Temple and Lehmann bounds for a sum of two powers in the s wave

In the continuum in three dimensions, H = −∇² + V(r) (ħ = 1, mass ½), with V(r) = r^(5/2) + 4r. Bound the lowest level E with ℓ = 0, using N-term polynomials in r times r e^(−1.75r) or in r² times r e^(−0.9r²) as reduced radial functions. Errors are relative to the kinetic energy.

Bounds are rounded outwards (lower ones down, upper ones up), and Temple's parameter ρ is rounded down. Errors and the gap come from the printed numbers.

Temple's bound, E ≥ ⟨H⟩ − σ²/(ρ − ⟨H⟩) with σ² = ⟨H²⟩ − ⟨H⟩², follows from (H − E)(H − ρ) ≥ 0. It needs a ρ above ⟨H⟩ and no higher than the rest of this sector's spectrum. Interval arithmetic shows V ≥ 2.9929r². That harmonic potential, a constant plus b²r² with b = 1.73, adds b(4n + 3) to that constant for n nodes. It therefore has its second level at 1.73·7 ≈ 12.110, so take ρ = 12.11. For reference, node counting gives 6.9300787 < E < 6.9300788, with a kinetic energy near 2.74. The tables give the N-term Ritz upper bound, that state's variance and Temple bound, and Lehmann's lower bound. Brackets give errors from the middle of the node count's interval.

For u = r e^(−1.75r), Hu/u = 3.5/r − 3.0625 + 4r + r^(5/2). ⟨1/r⟩ = 7/4 = 1.75, ⟨r⟩ = 6/7 ≈ 0.857143 and ⟨r^(5/2)⟩ = 135√14 √π/784 ≈ 1.14198, so ⟨H⟩ ≈ 7.63305. The square is 12.25/r² − 21.4375/r + 37.37890625 − 24.5r + 7r^(3/2) + 16r² − 6.125r^(5/2) + 8r^(7/2) + r⁵, so ⟨H²⟩ ≈ 75.0313 − 37.5156 + 37.3789 − 21.0000 + 6.2174 + 15.6735 − 6.9946 + 14.3563 + 4.7980 ≈ 87.945 and σ² ≈ 29.682. Temple subtracts 29.682/4.4770 ≈ 6.630.
With u normalized and ru added, the matrices of 1, H and H² are S ≈ [[1, 0.857143], [0.857143, 0.979592]], H ≈ [[7.63305, 6.5879], [6.5879, 9.93037]] and G ≈ [[87.9451, 49.8435], [49.8435, 139.904]]. From the unrounded entries, Ritz's equation is λ² − 24.9659λ + 132.294 ≈ 0. Lehmann's bound, the best Temple bound in the span, is the root below ρ of det(G − ρH − λ(H − ρS)), here λ² − 53.4743λ + 171.846 ≈ 0.
N | Ritz | its σ² | its Temple bound | Lehmann
1 | 7.64 (26%) | 29.68 | 1.00 (216%) | 1.00 (216%)
2 | 7.64 (26%) | 30.7 | 0.77 (225%) | 3.43 (128%)
3 | 7.132 (7.4%) | 5.89 | 5.94 (36%) | 6.45 (18%)
4 | 6.964 (1.2%) | 3.24 | 6.33 (22%) | 6.75 (6.6%)
6 | 6.948 (0.65%) | 1.64 | 6.63 (11%) | 6.846 (3.1%)
8 | 6.9313 (0.045%) | 0.274 | 6.878 (1.9%) | 6.919 (0.40%)
At N = 8 (0.1 s), the Ritz state's innermost 1% of probability carries 78% of σ², and its outermost 1% carries 11%.

For u = r e^(−0.9r²), Hu/u = 5.4 + 4r − 3.24r² + r^(5/2). ⟨r⟩ = 2√5/(3√π) ≈ 0.841044, ⟨r²⟩ = 5/6 ≈ 0.833333 and ⟨r^(5/2)⟩ ≈ 0.870457, so ⟨H⟩ ≈ 6.934634. The square is 29.16 + 43.2r − 18.992r² + 10.8r^(5/2) − 25.92r³ + 8r^(7/2) + 10.4976r⁴ − 6.48r^(9/2) + r⁵, so ⟨H²⟩ ≈ 29.16000 + 36.33311 − 15.82667 + 9.40094 − 24.22207 + 8.22682 + 12.15000 − 8.61753 + 1.55749 ≈ 48.16209 and σ² ≈ 0.07294. Temple subtracts 0.07294/5.175 ≈ 0.01409.
Adding r²u gives S ≈ [[1, 0.833333], [0.833333, 1.15741]], H ≈ [[6.93463, 5.81784], [5.81784, 11.2922]] and G ≈ [[48.1621, 40.9486], [40.9486, 123.668]]. From the unrounded entries, Ritz's equation is λ² − 20.78346λ + 96.03329 ≈ 0. Lehmann's is λ² − 20.86036λ + 96.47232 ≈ 0.
N | Ritz | its σ² | its Temple bound | Lehmann
1 | 6.93464 (0.17%) | 0.0729 | 6.9205 (0.35%) | 6.9205 (0.35%)
2 | 6.9342 (0.15%) | 0.0696 | 6.9207 (0.34%) | 6.9207 (0.34%)
3 | 6.93107 (0.036%) | 0.0263 | 6.9259 (0.15%) | 6.9260 (0.15%)
4 | 6.93045 (0.014%) | 0.01324 | 6.9278 (0.083%) | 6.9278 (0.083%)
6 | 6.930165 (0.0031%) | 0.00474 | 6.92924 (0.031%) | 6.92925 (0.030%)
8 | 6.930109 (0.0011%) | 0.00225 | 6.92967 (0.015%) | 6.92967 (0.015%)
At N = 8 (0.1 s), the Ritz state's innermost 1% of probability carries 40% of σ², and its outermost 1% carries 10%. The node count's ρ = 13.83 would take Lehmann's bound to 6.92982 (0.0094%).

With ρ = 12.11, the tables give at best 6.92967 ≤ E ≤ 6.930109, a gap of 0.016%.